9 repelling beads joined by 8 springs into a tree

Classical beads a to i move in three dimensions. Each of the springs ab, bc, bi, cd, cf, cg, ch, de has the energy r²/2, and each of the 36 pairs of beads adds 1/r², r being their distance. Springs can cross. Enclose the lowest energy E₀.

Bounds are rounded outwards (lower ones down, upper ones up), the best c down, and energies in other dimensions up. Unless stated otherwise, gaps come from the printed bounds.

For any w > 0, 1/r² ≥ m(w) − wr²/2 with m = √(2w), and equality at w = 2/r⁴. Giving each pair a weight w leaves Σ m(w) plus a quadratic form in the positions, with the matrix Ω = L − L(w), where L is the springs' graph Laplacian and L(w) that of the weights. So Ω ⪰ 0 proves E₀ ≥ Σ m(w).

Equal weights. The degrees are 1, 3, 5, 2, 1, 1, 1, 1, 1, and det(λ − L) = λ(λ − 1)³(λ⁵ − 13λ⁴ + 56λ³ − 94λ² + 53λ − 9). Its lowest nonzero root, 0.3158, must cover the eigenvalue 9w of L(w), so w = 0.03508 (rounded down) and E₀ ≥ 9.53.

Paths. There are 8, 14, 12, 2 pairs at graph distances D = 1, 2, 3, 4. Try w = c/D⁴. By Cauchy–Schwarz a pair's r² is at most D times the sum of r² along a shortest path, so it loads each spring there by c/D³, shared equally among such paths. The loads, divided by c, are
bc: 1 + 6/8 + 9/27 + 2/64 = 2.1146
cd: 1 + 5/8 + 6/27 + 2/64 = 1.8785
cf cg ch: 1 + 4/8 + 3/27 = 1.6111
ab bi: 1 + 2/8 + 4/27 + 1/64 = 1.4138
de: 1 + 1/8 + 4/27 + 2/64 = 1.3044
Loads up to 1 keep Ω ⪰ 0, so c ≈ 0.4729. The unrounded c gives m ≈ 0.9725, 0.2431, 0.1081, 0.0608 and E₀ ≥ 12.60. Testing Ω directly allows c = 0.6122, for 14.33.

Free weights. E is convex in the Gram matrix of the beads, so its minimum in 8 dimensions is easy to find, and its unrounded distances give the best w, here rounded down.
pairs | D | r | w | m | r in 3D
ab bi | 1 | 1.325 | 0.649 | 1.1393 | 1.33
bc | 1 | 1.589 | 0.313 | 0.7912 | 1.61
cd | 1 | 1.493 | 0.402 | 0.8967 | 1.51
cf cg ch | 1 | 1.396 | 0.527 | 1.0266 | 1.40–1.41
de | 1 | 1.276 | 0.755 | 1.2288 | 1.28
ac ci | 2 | 2.648 | 0.0406 | 0.2850 | 2.67–2.68
ai | 2 | 2.017 | 0.12 | 0.4899 | 1.99
bd | 2 | 2.601 | 0.0436 | 0.2953 | 2.81
bf bg bh | 2 | 2.392 | 0.0611 | 0.3496 | 2.19–2.60
ce | 2 | 2.768 | 0.034 | 0.2608 | 2.78
df dg dh | 2 | 2.250 | 0.078 | 0.3950 | 2.04–2.41
fg fh gh | 2 | 2.145 | 0.0945 | 0.4347 | 1.93–2.79
ad di | 3 | 3.518 | 0.013 | 0.1612 | 3.44–4.06
af ag ah fi gi hi | 3 | 3.296 | 0.0169 | 0.1838 | 3.07–3.87
be | 3 | 3.751 | 0.0101 | 0.1421 | 4.01
ef eg eh | 3 | 3.345 | 0.0159 | 0.1783 | 3.10–3.54
ae ei | 4 | 4.552 | 0.00465 | 0.0964 | 4.42–5.29
Ω has the diagonal 0.122, 1.152, 2.589, 0.539, 0.144, 0.095, 0.095, 0.095, 0.122, and exact elimination finds only the positive pivots 0.122, 0.143, 0.294, 0.229, 0.0007, 0.0005, 0.0005, 0.0004. So E₀ ≥ 15.72. Weights of 14 digits (<0.01 s) give 15.73, and with the best of 150 descents in 3D,
15.73 ≤ E₀ ≤ 15.89.

Relative to the upper bound, the gap is 40% with equal weights, 21% with paths, 9.8% with the best c and 1.0% with free weights. The relaxed optimum spans 5 dimensions (numerically), with Σx² = 17.5, 6.27, 2.30, 2.30, 2.03 along its principal axes. The trial has Σx² = 20.4, 7.02, 3.90. Of the gap, from unrounded values, under 0.1% is the quadratic form Ω, and the tangents lose over 99.9%, led by the rows of fg (52.3%), df (12.0%) and af (10.9%). The best energies found in 1D (27.65) and in 2D (16.41) obey the same bound.